Density-matrix bounds for dialane (Al₂H₆) as its Al1–H3 and Al1–H4 and Al2–H5 and Al2–H6 bonds stretch, (8e, 8o)

The model geometry is D2h, with these bond lengths in Å: Al1–H1, Al1–H2, Al2–H1, Al2–H2 1.74; Al1–H3, Al1–H4, Al2–H5, Al2–H6 1.58. Angles: Al2–H1–Al1 97°, H3–Al1–H1 109°. Dihedrals: Al2–H1–Al1–H2 0°, H3–Al1–H1–Al2 about 108°. From there Al1–H3, Al1–H4, Al2–H5 and Al2–H6 are set to r = 1.3, 1.58, 1.9, 2.3, 2.7, 3.2 and 4 Å, the pieces moving rigidly. At each point H is the Coulomb Hamiltonian of 8 electrons in the 8 natural orbitals of a ¹Ag CASSCF/cc-pVDZ solution, with 12 inner orbitals (4 ag, 1 b₂g, 1 b₃g, 3 b₁u, 2 b₂u, 1 b₃u) kept full. This finite model is defined by its integrals in double precision, and its lower bounds say nothing about the continuum.

Orbitals at 1.58 Å (D2h labels; main atomic weights):
1 (b₁u): σ(Al–H); H3/H4/H5/H6 1s 51%, Al 3s 36%
2 (ag): σ(Al–H); H3/H4/H5/H6 1s 59%, Al 3s 25%
3 (b₃u): σ(Al–H); H3/H4/H5/H6 1s 57%, Al 3p 42%
4 (b₂g): σ(Al–H); H3/H4/H5/H6 1s 61%, Al 3p 38%
5 (b₁u): σ*(Al–H); H3/H4/H5/H6 1s 47%, Al 3s 44%
6 (ag): σ*(Al–H); Al 3s 41%, H3/H4/H5/H6 1s 38%
7 (b₃u): σ*(Al–H); Al 3p 52%, H3/H4/H5/H6 1s 41%
8 (b₂g): σ*(Al–H); Al 3p 58%, H3/H4/H5/H6 1s 36%

E(r) is H's lowest singlet eigenvalue, in millihartree (mEh) from −487.304 hartree. The correlation energy will mean its depth below the restricted Hartree–Fock solution of H that is reached from Φ, the closed-shell determinant of these orbitals with most weight in that state. How do the lower bounds hold up along this path, and do MP2 or coupled cluster fall below them?

Energy bounds are rounded outwards (lower ones down, upper ones up), and MP2, CCSD and CCSD(T) energies towards E. The bounds' gaps, and the percentages that follow, come from the printed numbers, and are rounded up where marked ≤.

⟨H⟩ is linear in the one- and two-electron density matrices (the moments), so its minimum under conditions that every state obeys is a lower bound, here certified in interval arithmetic. The minimizing moments are called the optimum. With annihilators a, occupations n = a†a and their total N, ⟨B†B⟩ ≥ 0 for any linear combination B of monomials aa (D), a†a† (Q) or a†a (G). For aaa (T1) or a†aa (T2), the three-electron terms cancel in ⟨B†B + BB†⟩ ≥ 0. The moments are spin-invariant, and obey the sum rules ⟨X(N − 8)⟩ = ⟨XS_z⟩ = 0 for X = 1 or a†a.

Full CI gives the trial state Ψ (¹Ag), which is numerically exact, so the gaps below are the lower bounds' own slack.
r | natural occupations | weight of Φ | correlation energy | E ≤
1.3 Å | 1.99 1.99 1.98 1.98 0.02 0.02 0.01 0.01 | 0.97 | 46.3 | 72.941
1.58 Å | 1.98 1.98 1.98 1.97 0.03 0.02 0.02 0.01 | 0.96 | 55.4 | −55.890
1.9 Å | 1.96 1.96 1.95 1.95 0.06 0.05 0.04 0.03 | 0.91 | 78.9 | −0.024
2.3 Å | 1.92 1.91 1.88 1.86 0.16 0.12 0.08 0.06 | 0.80 | 126 | 140.379
2.7 Å | 1.87 1.82 1.72 1.67 0.37 0.27 0.16 0.11 | 0.61 | 196 | 258.866
3.2 Å | 1.86 1.75 1.34 1.24 0.78 0.65 0.25 0.14 | 0.31 | 318 | 334.555
4 Å | 1.90 1.87 1.02 1.01 0.99 0.98 0.12 0.10 | 0.23 | 537 | 346.292

Lower bounds, with each gap as a share of the correlation energy:
r | DQ | DQG | DQG+T1 | DQG+T1+T2
1.3 Å | 42.0 (67%) | 72.430 (1.1%) | 72.869 (0.16%) | 72.939 (≤ 0.0044%)
1.58 Å | −90.6 (63%) | −56.487 (1.1%) | −56.030 (0.25%) | −55.894 (0.0072%)
1.9 Å | −510 (646%) | −1.193 (1.5%) | −0.336 (0.40%) | −0.038 (0.018%)
2.3 Å | −723 (685%) | 137.14 (2.6%) | 139.448 (0.74%) | 140.302 (0.061%)
2.7 Å | −735 (507%) | 249.58 (4.7%) | 255.96 (1.5%) | 258.442 (0.22%)
3.2 Å | −680 (319%) | 320.18 (4.5%) | 329.02 (1.7%) | 333.205 (0.42%)
4 Å | −565 (170%) | 344.757 (0.29%) | 346.058 (0.044%) | 346.268 (0.0045%)
mean seconds | 0.08 | 0.1 | 0.3 | 1.8

Next is the DQG optimum, uncertified. An eigenvalue is the least value of a condition's mean square over B with coefficients of norm 1 (– if above −10⁻⁵). At 3.2 Å and 4 Å another singlet is so close that the optimum may resemble a mixture of states.
r | DQG gap | largest difference from Ψ's occupations | T1 eigenvalue | T2 eigenvalue | gap closed by T1
1.3 Å | 0.511 | 0.0008 | −0.0029 | −0.0051 | 86%
1.58 Å | 0.597 | 0.0006 | −0.0038 | −0.0061 | 77%
1.9 Å | 1.169 | 0.0025 | −0.0048 | −0.0091 | 73%
2.3 Å | 3.239 | 0.015 | −0.0098 | −0.023 | 71%
2.7 Å | 9.286 | 0.066 | −0.043 | −0.059 | 69%
3.2 Å | 14.375 | 0.081 | −0.055 | −0.094 | 61%
4 Å | 1.535 | 0.023 | −0.055 | −0.072 | 85%

At 1.58 Å, Ψ has the leading weights |22220000⟩ 0.957, |22111100⟩ 0.0052, |11221100⟩ 0.0034 (digits are occupations of that point's natural orbitals, in order). The DQG optimum violates T1, for example on orbitals 3, 4 [σ(Al–H)] and 7 [σ*(Al–H)]. For B = a₇↓a₄↑a₃↑ (braces are anticommutators), {B†, B} = n₃↑n₄↑n₇↓ + (1−n₃↑)(1−n₄↑)(1−n₇↓) = 1 − n₃↑ − n₄↑ − n₇↓ + n₃↑n₄↑ + n₃↑n₇↓ + n₄↑n₇↓ has the mean 0.0039 in Ψ, but −0.0011 in that optimum. Alone, this inequality gains next to nothing.

That optimum also violates T2, for example on orbitals 5, 6, 7 [σ*(Al–H)]. For B = a†₇↓a₆↑a₅↑, {B†, B} = n₅↑n₆↑(1−n₇↓) + (1−n₅↑)(1−n₆↑)n₇↓ = n₇↓ + n₅↑n₆↑ − n₅↑n₇↓ − n₆↑n₇↓ has the mean 0.0037 in Ψ, but −0.0008 in that optimum. Alone, this inequality gains next to nothing.

At 3.2 Å, where the DQG gap is largest in mEh, Ψ has the leading weights |22220000⟩ 0.308, |22111100⟩ 0.156, |22202000⟩ 0.088. The DQG optimum violates T1, for example on orbitals 2, 3, 4 [σ(Al–H)] and 6, 7 [σ*(Al–H)]. Take B₁ = a₆↑a₄↑a₂↑ and B₂ = a₇↑a₄↑a₃↑.
rounded mean of | Ψ | DQG
{B₁†, B₁} = n₂↑n₄↑n₆↑ + (1−n₂↑)(1−n₄↑)(1−n₆↑) = 1 − n₂↑ − n₄↑ − n₆↑ + n₂↑n₄↑ + n₂↑n₆↑ + n₄↑n₆↑ | 0.109 | 0.130
{B₂†, B₂} = n₃↑n₄↑n₇↑ + (1−n₃↑)(1−n₄↑)(1−n₇↑) | 0.115 | 0.025
{B₁†, B₂} = [n₄↑ + (1−n₄↑)]a†₂↑a†₆↑a₇↑a₃↑ = a†₂↑a†₆↑a₇↑a₃↑ | −0.055 | −0.071
In the last column the cross term's size exceeds the Cauchy–Schwarz limit √(0.130×0.025) = 0.057. For B = B₁ + 2B₂, ⟨B†B + BB†⟩ = 0.130 + 4×0.025 − 4×0.071 = −0.054, against 0.349 in Ψ. Alone, this 2×2 block gains next to nothing.

That optimum also violates T2, for example on orbitals 2, 3, 4 [σ(Al–H)]. Take B₁ = a†₃↓a₄↑a₂↑ and B₂ = a†₂↓a₄↑a₃↑.
rounded mean of | Ψ | DQG
{B₁†, B₁} = n₂↑(1−n₃↓)n₄↑ + (1−n₂↑)n₃↓(1−n₄↑) = n₃↓ − n₂↑n₃↓ + n₂↑n₄↑ − n₃↓n₄↑ | 0.104 | 0.133
{B₂†, B₂} = (1−n₂↓)n₃↑n₄↑ + n₂↓(1−n₃↑)(1−n₄↑) | 0.112 | 0.005
{B₁†, B₂} = −[n₄↑ + (1−n₄↑)]a†₂↑a†₂↓a₃↓a₃↑ = −a†₂↑a†₂↓a₃↓a₃↑ | −0.019 | −0.054
In the last column the cross term's size exceeds the Cauchy–Schwarz limit √(0.133×0.005) = 0.026. For B = B₁ + 2B₂, ⟨B†B + BB†⟩ = 0.133 + 4×0.005 − 4×0.054 = −0.063, against 0.476 in Ψ. Alone, this 2×2 block gains next to nothing.

At 4 Å, Ψ has the leading weights |22220000⟩ 0.227, |22111100⟩ 0.222, |22002200⟩ 0.213. The DQG optimum violates T1, for example on orbitals 3, 4, 5, 6, 7 [nonbonding]. Take B₁ = a₇↑a₆↑a₃↑ and B₂ = a₅↑a₄↑a₃↑.
rounded mean of | Ψ | DQG
{B₁†, B₁} = n₃↑n₆↑n₇↑ + (1−n₃↑)(1−n₆↑)(1−n₇↑) = 1 − n₃↑ − n₆↑ − n₇↑ + n₃↑n₆↑ + n₃↑n₇↑ + n₆↑n₇↑ | 0.112 | 0.073
{B₂†, B₂} = n₃↑n₄↑n₅↑ + (1−n₃↑)(1−n₄↑)(1−n₅↑) | 0.001 | −0.003
{B₁†, B₂} = [n₃↑ + (1−n₃↑)]a†₆↑a†₇↑a₅↑a₄↑ = a†₆↑a†₇↑a₅↑a₄↑ | −0.002 | 0.031
The last column's −0.003 for B₂ is already impossible, and the cross term makes it worse. For B = B₁ − 2B₂, ⟨B†B + BB†⟩ = 0.073 − 4×0.003 − 4×0.031 = −0.063, against 0.124 in Ψ. Alone, this 2×2 block, the better of two tried, gives E ≥ 344.762, closing 0.3% of the gap.

MP2, CCSD (iterated from the CISD amplitudes) and CCSD(T) are floating-point values for the same H, on the restricted Hartree–Fock solution that Φ relaxes to. A – means that the method was not run, the reference being too poor, or did not converge.
r | HOMO–LUMO gap (hartree) | MP2 | CCSD | CCSD(T)
1.3 Å | 1.05 | 87.8 | 72.977 | 72.952
1.58 Å | 0.83 | −35.9 | −55.816 | −55.865
1.9 Å | 0.61 | 32.7 | 0.19 | 0.055
2.3 Å | 0.42 | 199.9 | 141.33 | 140.71
2.7 Å | 0.29 | 359.0 | 261.6 | 258.972
3.2 Å | 0.19 | 500.1 | – | –
4 Å | 0.09 | 370.5 | – | –
All the values shown lie above the upper bounds, and so above E.

One point's lower bound and another's upper bound enclose E(4 Å) − E(1.58 Å), which the trial energies put at 402.182.
conditions | at least | at most | width over that
DQG | 344.757 − (−55.890) = 400.647 | 346.292 − (−56.487) = 402.779 | 0.53%
DQG+T1 | 346.058 − (−55.890) = 401.948 | 346.292 − (−56.030) = 402.322 | 0.093%
DQG+T1+T2 | 346.268 − (−55.890) = 402.158 | 346.292 − (−55.894) = 402.186 | 0.0070%
DQG proves that 1.58 Å is the lowest of these points in this orbital space, whereas DQ cannot rule out 1.9 Å, 2.3 Å, 2.7 Å, 3.2 Å or 4 Å.